Free energy of the spin-½ Ising ferromagnet in a tilted field on the stacked square–octagon lattice with two types of bond at T = 4

The infinite stacked square–octagon lattice has sites A, B, C and D in each cell (x,y,z). With a bare letter meaning cell 0, the bonds of type 1 are the translates of A–B, A–C, A–D(0,−1,0), B–C(−1,0,0), B–D and C–D; those of type 2 are the translates of A–A(0,0,1), B–B(0,0,1), C–C(0,0,1) and D–D(0,0,1). Each site has Pauli matrices X, Y, Z, and H is the sum of −ZᵢZⱼ over bonds of type 1, −2 ZᵢZⱼ over bonds of type 2 and −2 Xᵢ − Zᵢ over sites. Bound f = −T ln tr e^(−H/T) per site.

Bounds are rounded outwards (lower ones down, upper ones up). Gaps and their scale Δ come from the printed numbers, and Δ is rounded up.

Cover the lattice with copies of a tile of N sites. The product of their Gibbs states gives Nf ≤ −T ln tr e^(−H_tile/T) + ⟨cut bonds⟩ (Gibbs–Bogoliubov).

The tile 1 = A, 2 = B, 3 = C, 4 = D has these levels.
−10.622, −5.866, −2√5 (×2), −3.363, −2.031, 0 (×3), 0.716, 2.061, 3.509, 2√5 (×2), 6.647, 8.949
With them unrounded, the trace is e^(2.66) + e^(1.47) + 2e^(1.12) + e^(0.84) + e^(0.51) + … ≈ 34.46, and the cut bonds add −1.198, so f ≤ −3.8392.

These are the bounds from the tiles found to keep the most squared coupling, with times that leave out that search.
N | bonds kept | f ≤ | time
4 | 4 of 10 | −3.8392 | 0.02 s
8 | 12 of 20 | −4.3396 | 0.07 s

Now order the sites by z, then y, then x, then letter. Give each a shield, a few earlier sites, and let h be its bonds to earlier sites plus its field. By strong subadditivity, f is at least the mean over sites of ⟨h⟩ − T[S(site and shield) − S(shield)]. Each term alone is at least −T ln λmax(R), where R is e^(−h/T) traced over the site.
A has the earlier neighbours D(0,−1,0), A(0,0,−1), and R has eigenvalues 2.255, 2.521 (×2), 3.386. Its shield then grows by C(0,0,−1), B(0,0,−1).
B has the earlier neighbours A, C(−1,0,0), B(0,0,−1), and R has eigenvalues 2.321 (×4), 2.869 (×3), 4.103. Its shield then grows by D(0,0,−1).
C has the earlier neighbours A, C(0,0,−1), and R has eigenvalues 2.255, 2.521 (×2), 3.386. Its shield then grows by B(1,0,−1), D(0,0,−1).
D has the earlier neighbours C, B, D(0,0,−1), and R has eigenvalues 2.321 (×4), 2.869 (×3), 4.103. Its shield then grows by A(0,1,−1).
So −ln(3.386 × 4.103 × 3.386 × 4.103) gives f ≥ −5.27. The Markov entropy decomposition instead minimizes that mean over density matrices that agree wherever their images under H's symmetries overlap, with shields grown to k sites. Its gap to the best tiling's f ≤ −4.3396 is given relative to Δ = 2.08, the most that the best lower bound lets f lie below −T ln 2.
k | unknown averages | f ≥ | gap/Δ | time
2 | 176 | −4.9156 | 28% | 0.6 s
3 | 250 | −4.8524 | 25% | 0.7 s
4 | 659 | −4.8518 | 25% | 8 s

These are some uncertified averages in the density matrices that attain those bounds, with a dash where none of them holds the sites.
average | k = 2 | k = 3 | k = 4
⟨ZZ⟩ on A, B | 0.793 | 0.826 | 0.826
⟨ZZ⟩ on A, D(0,−1,0) | 0.793 | 0.826 | 0.826
⟨ZZ⟩ on A, A(0,0,1) | 0.794 | 0.829 | 0.829
⟨X⟩ on A | 0.252 | 0.255 | 0.255
⟨Z⟩ on A | 0.790 | 0.885 | 0.886
⟨ZZ⟩ on A, C(0,0,−1) | 0.936 | 0.826 | 0.825
⟨ZZ⟩ on D(0,−1,0), A(0,0,−1) | 0.936 | 0.825 | 0.825
⟨ZZ⟩ on D(0,−1,0), C(0,0,−1) | – | 0.934 | 0.933
⟨ZZ⟩ on A, C(−1,0,0) | 0.936 | 0.934 | 0.933

With translations as the only lattice symmetry, k = 3 gives −4.8838. For comparison, the high-temperature series −T ln 2 − (21/4)T⁻¹ − (7/2)T⁻² − (115/8)T⁻³ is no bound. It is set beside the bounds on f here.
T | k = 3 ≥ | tiles ≤ | series
16 | −11.478 | −11.357 | −11.436
8 | −6.414 | −6.139 | −6.284
4 | −4.853 | −4.339 | −4.528
2 | −4.752 | −4.581 | −6.683
1 | −4.751 | −4.652 | −23.818